Forces and potentials from energy bounds for ¹Σ⁺, ³Σ⁺ and ³Π in FLi¹⁰⁺ at R = 0.3 bohr

Two electrons move in the continuum around fixed nuclei: F and Li are a distance R apart, where R = 0.3. In atomic units Ĥ = h₁ + h₂ + 1/r₁₂, with h = −∇²/2 − 9/r_F − 3/r_Li. Energies omit the nuclear repulsion, 27/0.3 = 90. The point group is C∞v, of whose rotations about the z axis only multiples of 45° are used to sort the states. In each of the sectors ¹Σ⁺ (totally symmetric), ³Σ⁺ and ³Π (transforming like x), the levels are E₀ ≤ E₁ ≤ …, with each multiplet counted once. What does an enclosure of E₀ prove about the exact state?

Bounds are rounded outwards (lower ones and ρ down, upper ones up), and the factor 2λ + 2c − s is rounded up. Relative widths come from the printed numbers.

Certified lower bounds on the levels of h include −50.708 (1σ), −20.731 (2σ), −16.321 (1π), −14.756 (3σ), −8.620 (4σ), −8.093 (2π) and −7.502 (3π). Their sums bound the levels of Ĥ, as the repulsion is positive. Bazley's projection, 1/r₁₂ ≥ (Q r₁₂ Q)⁻¹ with Q spanned by the pairs of 27 orbitals, restores part of it:

sector | some low configurations without repulsion | Bazley's E₀ ≥ | Bazley's E₁ ≥
¹Σ⁺ | (1σ)² −101.416, 1σ 2σ −71.439, 1σ 3σ −65.464 | −96.309 | −68.432
³Σ⁺ | 1σ 2σ −71.439, 1σ 3σ −65.464, 1σ 4σ −59.328 | −69.006 | −63.597
³Π | 1σ 1π −67.029, 1σ 2π −58.801, 1σ 3π −58.210 | −64.790 | −57.556

A normalized ψ of K correlated Gaussians has λ = ⟨Ĥ⟩ and r = (Ĥ − λ)ψ. Even with half its kinetic energy, h is certified to stay above −93. So with T the electrons' kinetic energy and any s > 0, Ĥ + c ≥ (T + s)/2 for c = 186 + s/2. Given ρ ≤ E₁ and μ ≥ ⟨r|(Ĥ + c)⁻¹|r⟩, the weighted Temple inequality bounds λ − E₀ by ε = μ(ρ + c)/(ρ − λ). Where Bazley's bound on E₀ is closer, ε is the distance to that. The part χ of ψ orthogonal to the exact state lies above ρ and has ⟨χ|Ĥ − E₀|χ⟩ ≤ ε, so ‖χ‖² ≤ b = ε/(ρ − λ) and ⟨χ|T|χ⟩ ≤ τ = 2ε + (2λ + 2c − s)b. By hydrogen's inequality ⟨χ|1/r|χ⟩ ≤ ‖χ‖‖∇χ‖, its 1/r₁₂ is at most √(bτ), and its Σ1/r over both electrons twice that. For an operator A ≥ 0, √⟨A⟩ obeys the triangle inequality, so the exact mean lies between the two values (√⟨ψ|A|ψ⟩ ± √⟨χ|A|χ⟩)², once the larger is divided by 1 − b. Each step is rounded outwards, with μ covering the rounding of λ, and each ± has one more unit in its last digit for the rounding of the root before it.

¹Σ⁺ has ρ = −68.44, s = 50 and c = 211. Some smaller bases give:

K | λ | μ | ε | b | τ | √(T in ψ) ± √τ | exact T
16 | −95.917 | 0.0362 | 0.188 | 0.00685 | 1.62 | 8.73 ± 1.29 | [55, 102]
32 | −95.9307 | 0.00389 | 0.0202 | 0.000735 | 0.173 | 8.728 ± 0.417 | [69, 84]
64 | −95.93215 | 0.000274 | 0.00143 | 5.21×10⁻⁵ | 0.0123 | 8.728 ± 0.112 | [74.2, 78.2]

At K = 128 (12 s), λ = −95.9322498 and μ = 1.75×10⁻⁵. Rounding up, ε = 0.0000908, b = 0.0000908/27.4922498 = 3.31×10⁻⁶, τ = 2·0.0000908 + 180.14·3.31×10⁻⁶ = 0.000778 and √(bτ) = 5.08×10⁻⁵.

A | mean in ψ | its root ± √(bound in χ) | exact mean | relative width
T | 76.17061 | 8.7276 ± 0.0280 | [75.68, 76.67] | 1.3%
1/r₁₂ | 5.331305 | 2.30896 ± 0.00714 | [5.298, 5.365] | 1.3%
Σ1/r_F | 17.33650 | 4.1637 ± 0.0102 | [17.25, 17.43] | 1.0%
Σ1/r_Li | 7.13522 | 2.6712 ± 0.0102 | [7.08, 7.19] | 1.5%

³Σ⁺ has ρ = −63.6, s = 50 and c = 211. Some smaller bases give:

K | λ | μ | ε | b | τ | √(T in ψ) ± √τ | exact T
32 | −68.965 | 0.0227 | 0.041 | 0.00765 | 1.88 | 7.76 ± 1.39 | [40, 85]
64 | −68.9742 | 0.00161 | 0.0318 | 0.00592 | 1.45 | 7.76 ± 1.22 | [42, 82]
128 | −68.97487 | 0.000175 | 0.00480 | 0.000894 | 0.219 | 7.760 ± 0.469 | [53, 68]

At K = 256 (37 s), λ = −68.974933 and μ = 3.13×10⁻⁵. Rounding up, ε = 0.000859, b = 0.000859/5.374933 = 0.000160, τ = 2·0.000859 + 234.06·0.000160 = 0.0392 and √(bτ) = 0.00251.

A | mean in ψ | its root ± √(bound in χ) | exact mean | relative width
T | 60.2236 | 7.760 ± 0.199 | [57.1, 63.4] | 10%
1/r₁₂ | 2.41609 | 1.5544 ± 0.0502 | [2.26, 2.58] | 13%
Σ1/r_F | 12.01719 | 3.4666 ± 0.0710 | [11.53, 12.52] | 8.2%
Σ1/r_Li | 7.81997 | 2.7964 ± 0.0710 | [7.42, 8.23] | 10%

³Π has ρ = −57.56, s = 50 and c = 211 (its Gaussians also reach ³Φ, which Bazley's bound puts above −56.908). Some smaller bases give:

K | λ | μ | ε | b | τ | √(T in ψ) ± √τ | exact T
32 | −64.761 | 0.00477 | 0.029 | 0.00403 | 1.04 | 7.27 ± 1.03 | [38, 70]
64 | −64.7636 | 0.000714 | 0.0153 | 0.00213 | 0.548 | 7.268 ± 0.742 | [42, 65]
128 | −64.76387 | 0.000178 | 0.00380 | 0.000528 | 0.136 | 7.268 ± 0.370 | [47, 59]

At K = 256 (56 s), λ = −64.76392 and μ = 5.96×10⁻⁵. Rounding up, ε = 0.00127, b = 0.00127/7.20392 = 0.000177, τ = 2·0.00127 + 242.48·0.000177 = 0.0455 and √(bτ) = 0.00284.

A | mean in ψ | its root ± √(bound in χ) | exact mean | relative width
T | 52.8274 | 7.268 ± 0.215 | [49.7, 56.1] | 12%
1/r₁₂ | 2.20524 | 1.4850 ± 0.0534 | [2.04, 2.37] | 15%
Σ1/r_F | 11.40241 | 3.3767 ± 0.0755 | [10.8, 12.0] | 11%
Σ1/r_Li | 5.72496 | 2.3927 ± 0.0755 | [5.36, 6.10] | 13%

The total energy E is E₀ ∈ [λ − ε, λ] plus the centres' own 90. The virial theorem gives the force on a uniform stretch, −R dE/dR = E + ⟨T⟩:

state | E | E + ⟨T⟩ | dE/dR | the frame tends to
¹Σ⁺ | [−5.9324, −5.9322] | [69.7476, 70.7378] | [−235.8, −232.4] | expand
³Σ⁺ | [21.0242, 21.0251] | [78.1242, 84.4251] | [−282, −260] | expand
³Π | [25.2348, 25.2361] | [74.9348, 81.3361] | [−272, −249] | expand

The exact means are ordered (with overlapping ones in braces) as follows.
T: ³Π < ³Σ⁺ < ¹Σ⁺
1/r₁₂: {³Π, ³Σ⁺} < ¹Σ⁺
Σ1/r_F: {³Π, ³Σ⁺} < ¹Σ⁺
Σ1/r_Li: ³Π < ¹Σ⁺ < ³Σ⁺